Stability against breakup of charges (+3, +1, −3, −1) of masses (5, 5, 5, 1) in a plane

Four point charges move in a continuous plane, with H = Σ pᵢ²/2mᵢ + Σᵢ<ⱼ qᵢqⱼ/rᵢⱼ and ħ = 1. Particles 1 to 4 have charges +3, +1, −3, −1 and masses 5, 5, 5, 1. E is the bottom of the spectrum, at zero total momentum. Labels such as 13 name groups of particles. Is there a bound state, and by how much?

All bounds are rounded outwards (lower ones down, upper ones up). Percentages come from the printed numbers and, except the first trial function's, are rounded down.

By the HVZ theorem the continuum starts at the lowest breakup into two fragments. A trial energy proves binding only against lower bounds on those. A fragment with no attraction counts as 0, and a pair with attraction −g/r and ν = 1/mᵢ + 1/mⱼ has −2g²/ν. Triples are bounded below by a verified local energy (Barta) or by their pairs. Upper bounds come from Gaussians or from their own breakups. Rounded outwards:
13: g = 9, ν = 0.4, energy −405
14: g = 3, ν = 1.2, energy −15
23: g = 3, ν = 0.4, energy −45
24: g = 1, ν = 1.2, energy [−1.6667, −1.6666]
123: [−406.0621, −405.0000], not shown to be below its pair 13
124: [−15.0248, −15.0000], not shown to be below its pair 14
134: [−405.9700, −405.0000], not shown to be below its pair 13
234: [−45.0656, −45.0000], not shown to be below its pair 23

The breakups are:
fragments | their charges | energy
13 + 24 | 0, 0 | [−406.6667, −406.6666]
134 + 2 | −1, +1 | [−405.9700, −405.0000]
123 + 4 | +1, −1 | [−406.0621, −405.0000]
14 + 23 | +2, −2 | −60
234 + 1 | −3, +3 | [−45.0656, −45.0000]
124 + 3 | +3, −3 | [−15.0248, −15.0000]
12 + 34 | +4, −4 | 0
The lowest is 13 + 24.

A first trial function is exp(−Σ aᵢⱼrᵢⱼ²), with a₁₃ = 800, a₁₄ = 0.081, a₂₃ = 0.60, a₂₄ = 1.0 and the rest zero. Its kinetic energy is Σaν ≈ (800 × 0.4 + 0.081 × 1.2 + 0.60 × 0.4 + 1.0 × 1.2) ≈ 322. Each ⟨1/r⟩ is √(2π/Ω), where Ω is the pair's resistance in a network of conductances aᵢⱼ: Ω₁₂ = 1.483, Ω₁₃ = 0.001250, Ω₁₄ = 2.194, Ω₂₃ = 1.482, Ω₂₄ = 0.9334, Ω₃₄ = 2.193. The potential energy is 3 × 2.058 − 9 × 70.90 − 3 × 1.692 − 3 × 2.059 − 2.595 + 3 × 1.693 ≈ −641. The total, about −319, is 22% short of −406.6667.

Sums of such Gaussians, with every aᵢⱼ locally optimized as a random search adds terms, under a growing cap on their widths, give in ball arithmetic the upper bounds U. Margins are relative, and rounded down.
Gaussians | U | margin below −406.6667 | seconds
1 | −319.39 | −21.5% | 0.05
3 | −400.86 | −1.43% | 0.2
8 | −406.29 | −0.0927% | 0.5
20 | −406.6368 | −0.00736% | 1.2
60 | −406.6660 | −1.73×10⁻⁴% | 2.5
200 | −406.6663 | −9.84×10⁻⁵% | 6.2

The best U stays 3.0×10⁻⁴ above the fragments' upper bound, with ⟨r₃₄⟩ = 15 in the last trial state. So no binding is found, though these bounds don't exclude it. A separate splitting of H into triples gives E ≥ −409.0, so the binding energy is at most 2.34.